Inner projections for two electrons on a sphere

Two electrons on the surface of a sphere in ℝ³ have H = −½(∇₁² + ∇₂²) + V, with V = 2/r along the chord r, for unit radius. For a radius of 2 bohr the energy is E/4 hartree. E is the lowest level of symmetry ³D°, whose states are functions of r times (x₁y₂ − x₂y₁)(z₁ + z₂) + (x₁z₂ − x₂z₁)(y₁ + y₂).

Bounds are rounded outwards (lower ones down, upper ones up). Gaps come from the printed numbers.

Write the state as f(r) times the free state with orbital momenta 1 and 2. On f, H = 4 + K + V, and means ⟨…⟩ have the weight r³(4 − r²)² on [0, 2]. Here Krᵏ = ¼k(k + 8) rᵏ − k(k + 2) rᵏ⁻², so Kr = −3/r + (9/4)r and Kr² = −8 + 5r². Its levels are 0, 5, 12, … ⟨Krᵏ⟩ = 0 and ⟨r⟩ = 128/105 give ⟨r⁻¹⟩ = 32/35, ⟨r²⟩ = 8/5, ⟨r³⟩ = 512/231, ⟨r⁴⟩ = 16/5 and ⟨r⁵⟩ = 2048/429.

Schwarz's inequality gives V ≥ |g⟩⟨g|/⟨g²/V⟩ for any g. Choosing g = (K − ε)f makes this weaker repulsion solvable: it lifts as many of K's levels above ε as the quadratic form G = ⟨fg⟩ + ⟨g²/V⟩ has negative directions. Try f = 1 + (2/3)r, with Kf = −2/r + (3/2)r and 1/V = r/2:
⟨f²⟩ = ⟨1 + (4/3)r + (4/9)r²⟩ = 1 + 512/315 + 32/45 = 1051/315
⟨f Kf⟩ = ⟨−2/r − 4/3 + (3/2)r + r²⟩ = −64/35 − 4/3 + 64/35 + 8/5 = 4/15
⟨rf²⟩ = ⟨r + (4/3)r² + (4/9)r³⟩ = 128/105 + 32/15 + 2048/2079 = 45088/10395
⟨rf Kf⟩ = ⟨−2 − (4/3)r + (3/2)r² + r³⟩ = −2 − 512/315 + 12/5 + 512/231 = 3434/3465
⟨r(Kf)²⟩ = ⟨4/r − 6r + (9/4)r³⟩ = 128/35 − 256/35 + 384/77 = 512/385.
So G ≈ 0.931602 − 4.32756ε + 2.16873ε², negative from 0.245 to 1.750. Hence E − 4 ≥ 1.749. This f has the exact cusp, so (K + V)f = 4/3 + (3/2)r, with mean 1.75198 and variance 0.00382. Temple's bound with the free level 5 is 1.750.

At ε = 1.751, one level must be lifted:
f = 1 + 0.64r − 0.026r²
g = −1.92/r − 1.543 + 0.31936r − 0.084474r²
⟨fg⟩ ≈ ⟨−1.92/r − 2.7718 − 0.61824r + 0.160034r² − 0.0623667r³ + 0.00219632r⁴⟩ ≈ −5.15604
⟨g²/V⟩ ≈ ⟨1.8432/r + 2.96256 + 0.577253r − 0.330582r² + 0.181339r³ − 0.0269776r⁴ + 0.00356793r⁵⟩ ≈ 5.15517.
G ≈ −0.00087 < 0, so E − 4 ≥ 1.751. Bazley's projection on 1, 2, 4, 8 and 16 of K's eigenfunctions gives 1.640, 1.724, 1.7456, 1.7502 and 1.75113.

Building f from the first n of 1, r, r², …, with Rayleigh–Ritz in the same, encloses E − 4. Gaps are relative to V's shift of this level, about 1.75.
n | lower | upper | gap | time
2 | 1.75102 | 1.75135 | 0.019% | 7 ms
3 | 1.7512852 | 1.7512911 | 0.00034% | 10 ms
4 | 1.75129023 | 1.75129039 | 9.1×10⁻⁶% | 10 ms
6 | 1.75129037504 | 1.75129037523 | 1.1×10⁻⁸% | 20 ms
So 5.75129037504 ≤ E ≤ 5.75129037523.